Be₂⁷⁺ at a bond length of 10, lowest δu state: from a local energy fitted at a few configurations to a proof

An electron moves around two fixed nuclei on the z axis: A, of charge 4, at z = −5, and B, of charge 4, at z = 5. Its distances are a from A and b from B. E is the lowest level with angular momentum 2 about the z axis that is odd in z. In atomic units, without the constant Coulomb energy between A and B,
  H = −∇²/2 + V, with V = −4/a − 4/b.
A large variational calculation gives E ≈ −1.283437 (computed), and the continuum for this symmetry starts at 0. The task is to prove a lower bound without a basis set.

The configurations are |a − b| ≤ 10 ≤ a + b. Let c = (a² + b² − 100)/(2ab), the cosine of the angle between the directions to A and B. Also z = (a² − b²)/20. The lowest state is unique and has no nodes beyond those that its symmetry forces, so it is χ times a function of a and b that is symmetric in a and b, where χ = (x + iy)²z. As ∇²χ = 0, ∇²(χf) = χΔf, where Δf = ∇²f + 2∇χ·∇f/χ. Then
  |∇a|² = 1, |∇b|² = 1, ∇a·∇b = c, Δa = 10/(az) + 8/a, Δb = 8/b − 10/(bz).

The local energy of φ = χ exp(−S) is
  W = Hφ/φ = V + ΔS/2 − |∇S|²/2.
For any state ψ of this form, integration by parts gives ⟨ψ|H − W|ψ⟩ = ∫|∇ψ − ψ∇φ/φ|²/2 ≥ 0, so E ≥ inf W (Barta's inequality). Here S must be finite inside the region. It may have cusps, but no kink across a surface, which would add a delta function to W. It is easy to choose the coefficients that maximize the lowest W on a sample of configurations, but that proves nothing, since the optimum tends to push W down wherever it is not sampled. So minimize W numerically to find a counterexample, a simple configuration where W is lower, add it to the sample, and optimize again. The coefficients are rounded one at a time, optimizing the rest again. Rounding can lower W a little. The final bound is a round number just below inf W, and its gap to E comes from the printed numbers. Where W can diverge, the constraint is that its leading coefficient is not negative. Limits are for ε → 0⁺.

Take S = α(a + b) + β(a − b)² + γ(a − b)⁴ + δ/(a + b), for which
  ∂S/∂a = α + 2β(a − b) + 4γ(a − b)³ − δ/(a + b)²,
  ∂S/∂b = α − 2β(a − b) − 4γ(a − b)³ − δ/(a + b)²,
  ΔS = 10α/(az) + 20β(a − b)/(az) + 40γ(a − b)³/(az) − 10α/(bz) + 20β(a − b)/(bz) + 40γ(a − b)³/(bz) + 8α/a + 16β(a − b)/a + 32γ(a − b)³/a + 8α/b − 16β(a − b)/b − 32γ(a − b)³/b + 4β + 24γ(a − b)² − 4βc − 24γc(a − b)² − 10δ/(az(a + b)²) + 10δ/(bz(a + b)²) − 8δ/(a(a + b)²) − 8δ/(b(a + b)²) + 4δ/(a + b)³ + 4δc/(a + b)³.
The last three terms of S were picked by scanning about 16 simple ones, with constants sized from the variational wave function. That scan already optimized S over all configurations, and proved E ≥ −1.2922 with
  S = 0.775(a + b) − 0.0385(a − b)² + 0.000057(a − b)⁴ − 1.7/(a + b).
Here the coefficients are found again from a sample, and the known optimum's gap to E sets how finely to round, and when to stop.

Begin with a sample of typical configurations, drawn at random from the variational wave function and moved to the nearest points of a coarse grid:
  a = 7.5, b = 4.5 (on the side of B): W ≈ −1.4222 + 1.1753α + 6.4889β + 213.87γ − 0.0074074δ − (0.80737α − 0.0056068δ)² − (6.9666β + 125.4γ)²
  a = 10, b = 2 (on the side of B): W ≈ −2.4 + 1.9833α − 13.8β − 1305.6γ − 0.0125δ − (1.0488α − 0.0072834δ)² − (15.179β + 1942.9γ)²
  a = 7, b = 4 (on the side of B): W ≈ −1.5714 + 1.2468α + 7.8214β + 257.79γ − 0.0097403δ − (0.61237α − 0.0050609δ)² − (7.6485β + 137.67γ)²
  a = 11.75, b = 2.25 (on the side of B): W ≈ −2.1182 + 1.848α − 19.376β − 3364.2γ − 0.0081054δ − (1.3474α − 0.0068747δ)² − (8.1589β + 1472.7γ)²
  a = 9.2, b = 1.2 (on the side of B): W ≈ −3.768 + 2.897α − 25β − 2365γ − 0.02613δ − (0.6079α − 0.005621δ)² − (20.43β + 2615γ)²

Round 1. The best coefficients for the sample are about δ = 14, γ = 0.0000696, β = −0.0461 and α = 0.9297, and the lowest W in it is then −1.2669. That is above the computed E, so W must be lower somewhere else.
A counterexample is a = 1/ε + 10, b = 1/ε (far away, on the axis, on the side of B), where
  W → −2α².
With these coefficients that is −1.729. Add it to the sample.

Round 2. The best coefficients for the sample are about δ = 1.2, γ = 0.0000934, β = −0.0459 and α = 0.7976, and the lowest W in it is then −1.2725. That is above the computed E, so W must be lower somewhere else.
A counterexample is a = 10 + ε, b = ε (at B), where
  εW → 3α − 60β − 12000γ − 0.03δ − 4.
With these coefficients that is −0.010, so W → −∞. Add it to the sample.

Round 3. The best coefficients for the sample are about δ = 1, γ = 0.000093, β = −0.0459 and α = 0.7976, and the lowest W in it is then −1.2726. That is above the computed E, so W must be lower somewhere else.
A counterexample is a = 8, b = 2 (between A and B, on the side of B), where
  W ≈ −2.5 + 1.875α − 1.5β + 468γ − 0.01875δ − (16.971β + 1221.9γ)².
With these coefficients that is −1.3535. Add it to the sample.

Round 4. The best coefficients for the sample are about δ = −4.9, γ = 0.000085, β = −0.0461 and α = 0.7894, and the lowest W in it is then −1.2796. That is above the computed E, so W must be lower somewhere else.
A counterexample is a = 11, b = 5 (on the side of B), where
  W ≈ −1.1636 + 1.05α − 0.43636β + 136.15γ − 0.0034091δ − (1.1909α − 0.0046519δ)² − (9.1532β + 659.03γ)².
With these coefficients that is −1.3474. Add it to the sample.

Round 5. The best coefficients for the sample are about δ = −10.2, γ = 0.000101, β = −0.04617 and α = 0.718, and the lowest W in it is then −1.2824. That is above the computed E, so W must be lower somewhere else.
A counterexample is a = 10.5, b = 0.5 (on the axis, on the side of B), where
  W ≈ −8.381 + 6.6494α − 114.29β − 22857γ − 0.051948δ − (1.4142α − 0.011688δ)².
With these coefficients that is −1.396. Add it to the sample.

Round 6. The best coefficients for the sample are about δ = −11, γ = 0.000097, β = −0.0463 and α = 0.7145, and the lowest W in it is then −1.2857.
A counterexample is a = 9, b = 3 (on the side of B), where
  W = −22α²/27 + 11αδ/972 − 512β²/3 − 24576βγ − 884736γ² − 11δ²/279936 + 119α/81 − 8β/9 + 832γ/3 − δ/108 − 16/9.
With these coefficients that is −1.3317. Add it to the sample.

Round 7. The best coefficients for the sample are about δ = −1.6, γ = 0.0000637, β = −0.0399 and α = 0.7744, and the lowest W in it is then −1.2877.
A counterexample is a = 8.5, b = 1.5 (between A and B, on the side of B), where
  W = −392β² − 76832βγ − 3764768γ² + 40α/17 − 188β/17 − 5096γ/17 − 2δ/85 − 160/51.
With these coefficients that is −1.2994. Add it to the sample.

Round 8. The best coefficients for the sample are about δ = −2.4, γ = 0.000064, β = −0.0399 and α = 0.771, and the lowest W in it is then −1.2879.
A counterexample is a = 10, b = 3 (on the side of B), where
  W ≈ −1.7333 + 1.4769α − 4.7β − 127.4γ − 0.0076923δ − (1.0724α − 0.0063454δ)² − (12.907β + 1264.9γ)².
With these coefficients that is −1.2942. Add it to the sample.

Round 9. The best coefficients for the sample are about δ = −0.9, γ = 0.000053, β = −0.0377 and α = 0.7826, and the lowest W in it is then −1.2903.
A counterexample is a = 14, b = 4 (on the axis, on the side of B), where
  W = −2α² + αδ/81 − δ²/52488 + 299α/252 − 75β/7 − 15000γ/7 − δ/336 − 9/7.
With these coefficients that is −1.2978. Add it to the sample.

Round 10. The best coefficients for the sample are about δ = −1.5, γ = 0.000055, β = −0.0381 and α = 0.7768, and the lowest W in it is then −1.2906.
A counterexample is a = 8.8, b = 1.2 (between A and B, on the side of B), where
  W ≈ −3.78788 + 2.84091α − 20.8182β − 1480.76γ − 0.0284091δ − (21.496β + 2483.22γ)².
With these coefficients that is −1.2924. Add it to the sample.

Round 11. The best coefficients for the sample are about δ = −1.6, γ = 0.000055, β = −0.03808 and α = 0.7764, and the lowest W in it is then −1.2906.
A counterexample is a = 12, b = 2 (on the axis, on the side of B), where
  W = −2α² + αδ/49 − δ²/19208 + 57α/28 − 25β − 5000γ − δ/112 − 7/3.
With these coefficients that is −1.2926. Add it to the sample.

Round 12. The best coefficients for the sample are about δ = −2, γ = 0.000056, β = −0.0383 and α = 0.7725, and the lowest W in it is then −1.2910.
A counterexample is a = 10, b = 2.5 (on the side of B), where
  W ≈ −2 + 1.68α − 8.25β − 534.375γ − 0.0096δ − (1.06066α − 0.00678823δ)² − (14.0312β + 1578.51γ)².
With these coefficients that is −1.2923. Add it to the sample.

Round 13. The best coefficients for the sample are about δ = −1.6, γ = 0.000059, β = −0.0389 and α = 0.776, and the lowest W in it is then −1.2919.
No configuration is much lower now. With S = 0.776(a + b) − 0.0389(a − b)² + 0.000059(a − b)⁴ − 1.6/(a + b), the inequality W ≥ −1.2926, with its denominators cleared, was verified rigorously for all configurations by Bernstein subdivision. That proves E ≥ −1.2926, which leaves a gap of 0.0092 to the computed E. This bound is worse than the −1.2922 that the scan had already proved. Without rounding, the lowest W in the sample could reach −1.2918 (computed). So no coefficients can give more than about that, and the rest of the gap needs more terms.